Order of two Bloch levels at Γ in a body-centred cubic lattice with space group Im3̄m

A particle in the infinite continuum has H = −∇² + V, with

V = C₁ + 0.2 C₂
C₁ = cos 2x cos y cos z + cyclic
C₂ = cos(2x + 2y) + cos(2x − 2y) + cyclic

Lengths are in units of a/2π and energies of (2πħ/a)²/2m, for a cube of side a. Reciprocal vectors G = (h, j, l) have integer entries with h + j + l even, and |G|² = h² + j² + l².

At Bloch vector k = (0, 0, 0), sector A is even under (x, y, z) → (−z, y, −x) and (x, −y, z), and odd under (−x, y, z). Sector B is even under (−z, y, −x) and (−x, y, z), and odd under (x, −y, z). Bound their lowest levels, E_A and E_B, and Δ = E_B − E_A. “+ cyclic” adds the two images, under x → y → z → x, of all the terms before it in its sum.

Bounds are rounded outwards (lower ones down, upper ones up), and each term in a sum's upper bound is rounded up. Percentages, and bounds on Δ for this V, come from the printed numbers.

Term by term V ≥ −(1×3 + 0.2×6) = −4.2, and subdividing the cell proves V ≥ v = −1.68.

Sector A has symmetrized waves of kinetic energy 2, 6, 6, …, of which eight are needed.

function | kinetic energy t | mean square
f₁ = sin x sin z | 2 | 1/4
f₂ = sin 2x cos y sin z + sin x cos y sin 2z | 6 | 1/4
f₃ = sin x cos 2y sin z | 6 | 1/8
f₄ = sin 3x sin z + sin x sin 3z | 10 | 1/2
f₅ = sin 2x cos 2y sin 2z | 12 | 1/8
f₆ = sin 3x cos 2y sin z + sin x cos 2y sin 3z | 14 | 1/4
f₇ = sin 3x cos y sin 2z + sin 2x cos y sin 3z | 14 | 1/4
f₈ = sin 3x sin 3z | 18 | 1/4

C₁f₁ = −(1/4) f₂ + (1/4) f₅ + (1/4) f₇
C₂f₁ = (1/2) f₁ − 2 f₃ − (1/2) f₄ + f₆ + (1/2) f₈
Vf₁ = 0.1 f₁ − 0.25 f₂ − 0.4 f₃ − 0.1 f₄ + 0.25 f₅ + 0.2 f₆ + 0.25 f₇ + 0.1 f₈

So f₁ has energy θ = 2 + 0.1 = 2.1, and squared couplings (after normalization) w₂ = 0.25² = 0.0625, w₃ = 0.4²/2 = 0.08, w₄ = 0.1²×2 = 0.02, w₅ = 0.25²/2 = 0.03125, w₆ = 0.2² = 0.04, w₇ = 0.25² = 0.0625 and w₈ = 0.1² = 0.01. W = V − v is nonnegative with mean 1.78 in f₁, so Cauchy–Schwarz gives W ≥ |Wf₁⟩⟨Wf₁|/⟨f₁, Wf₁⟩ (Aronszajn). This rank-one term lifts the lowest level of −∇² + v from 0.32 to at least E, for any E between that and the next level, 4.32, at which Σ w/(t + v − E) ≤ 1.78²/(E − 0.32) − 1.78. At E = 2.023 the left side is 0.1425/2.297 + 0.02/6.297 + 0.03125/8.297 + 0.1025/10.297 + 0.01/14.297 ≤ 0.0621 + 0.0032 + 0.0038 + 0.0100 + 0.0007 = 0.0798 and the right is at least 0.0804, so E_A ≥ 2.023. V averages 0.1 in f₃, so f₁ + u f₃ has energy (2.1 − 0.4 u + 3.05 u²)/(1 + 0.5 u²), and u = 0.1 gives E_A ≤ 2.081.

Sector B starts at t = 2, 4, 6, …, of which eleven are needed.

function | t | mean square
g₁ = cos x sin y + sin y cos z | 2 | 1/2
g₂ = cos 2x sin y cos z + cos x sin y cos 2z | 6 | 1/4
g₃ = cos x sin 2y cos z | 6 | 1/8
g₄ = cos 2x sin 2y + sin 2y cos 2z | 8 | 1/2
g₅ = cos 3x sin y + sin y cos 3z | 10 | 1/2
g₆ = cos x sin 3y + sin 3y cos z | 10 | 1/2
g₇ = cos 2x sin 2y cos 2z | 12 | 1/8
g₈ = cos 3x sin 2y cos z + cos x sin 2y cos 3z | 14 | 1/4
g₉ = cos 3x sin y cos 2z + cos 2x sin y cos 3z | 14 | 1/4
g₁₀ = cos 2x sin 3y cos z + cos x sin 3y cos 2z | 14 | 1/4
g₁₁ = cos 3x sin 3y + sin 3y cos 3z | 18 | 1/2

C₁g₁ = −(1/4) g₁ − (1/4) g₂ + (1/2) g₃ + (1/4) g₄ + (1/4) g₆ + (1/2) g₇ + (1/4) g₈ + (1/4) g₁₀
C₂g₁ = −(1/2) g₁ − (1/2) g₅ + (1/2) g₆ + g₉ + g₁₀ + (1/2) g₁₁
Vg₁ = −0.35 g₁ − 0.25 g₂ + 0.5 g₃ + 0.25 g₄ − 0.1 g₅ + 0.35 g₆ + 0.5 g₇ + 0.25 g₈ + 0.2 g₉ + 0.45 g₁₀ + 0.1 g₁₁

Here θ = 2 − 0.35 = 1.65, and w₂ = 0.25²/2 = 0.03125, w₃ = 0.5²/4 = 0.0625, w₄ = 0.25² = 0.0625, w₅ = 0.1² = 0.01, w₆ = 0.35² = 0.1225, w₇ = 0.5²/4 = 0.0625, w₈ = 0.25²/2 = 0.03125, w₉ = 0.2²/2 = 0.02, w₁₀ = 0.45²/2 = 0.10125 and w₁₁ = 0.1² = 0.01. Now W has mean 1.33, and E = 1.566 lies between 0.32 and 2.32. The sum is 0.09375/2.754 + 0.0625/4.754 + 0.1325/6.754 + 0.0625/8.754 + 0.1525/10.754 + 0.01/14.754 ≤ 0.0341 + 0.0132 + 0.0197 + 0.0072 + 0.0142 + 0.0007 = 0.0891, against 1.33²/1.246 − 1.33 ≥ 0.0896, so E_B ≥ 1.566. V averages 0.1 in g₃, so g₁ + u g₃ has energy (1.65 + 0.25 u + 1.525 u²)/(1 + 0.25 u²), and u = −0.11 gives E_B ≤ 1.637.

So far −0.515 ≤ Δ ≤ −0.386, which already puts B lower. Now let P project on a sector's n functions of least kinetic energy, listed above or not. Ritz's upper bound ignores the rest. Schur's lower bound keeps the couplings to them, but lowers V to −1.68 among them. Aronszajn's lowers W = V + 1.68 ≥ 0 to WP(PWP)⁻¹PW, and also bounds the second level, which Temple's inequality needs.

sector | n | Ritz (upper) | Schur | Aronszajn | Temple | (upper − best lower)/splitting | time
A | 1 | 2.100 | 2.020 | 2.023 | 1.962 | 17% | 4 ms
A | 3 | 2.063 | 2.044 | 2.044 | 2.016 | 4.1% | 4 ms
A | 9 | 2.04825 | 2.04728 | 2.04729 | 2.04456 | 0.21% | 4 ms
A | 21 | 2.047391 | 2.047380 | 2.047380 | 2.047305 | 0.0024% | 6 ms
A | 50 | 2.04738082 | 2.04738081 | 2.04738081 | 2.04738076 | 2.2×10⁻⁶% | 9 ms
B | 1 | 1.650 | 1.561 | 1.566 | 0.883 | 18% | 4 ms
B | 4 | 1.628 | 1.571 | 1.575 | 1.443 | 11% | 5 ms
B | 11 | 1.58560 | 1.58470 | 1.58471 | 1.57942 | 0.19% | 5 ms
B | 26 | 1.584812 | 1.584785 | 1.584785 | 1.584482 | 0.0058% | 7 ms
B | 59 | 1.58478725 | 1.58478721 | 1.58478721 | 1.58478657 | 8.6×10⁻⁶% | 13 ms

Hence −0.46259361 ≤ Δ ≤ −0.46259356, and B is lower. Among all the levels at this k (uncertified), E_A is shared by bands 7 to 9 and E_B is shared by bands 2 to 4.

First-order perturbation theory gives Δ = −0.45. Second order gives 2.1 − 0.1425/4 − 0.02/8 − 0.03125/10 − 0.1025/12 − 0.01/16 ≈ 2.0496 for A, which is provably too high, by about 0.48% of |Δ|. For B it gives 1.65 − 0.09375/4 − 0.0625/6 − 0.1325/8 − 0.0625/10 − 0.1525/12 − 0.01/16 ≈ 1.5800, which is provably too low, by about 1.0% of |Δ|.

With λV in place of V, the two unrounded second-order sums predict Δ ≈ −0.45 λ − 0.01958 λ².

λ | predicted | certified Δ
−1 | 0.430 | [0.420, 0.421]
0.25 | −0.114 | [−0.114, −0.113]
0.5 | −0.230 | [−0.229, −0.228]
1 | −0.470 | [−0.463, −0.462]
2 | −0.978 | [−0.930, −0.929]
4 | −2.11 | [−1.82, −1.81]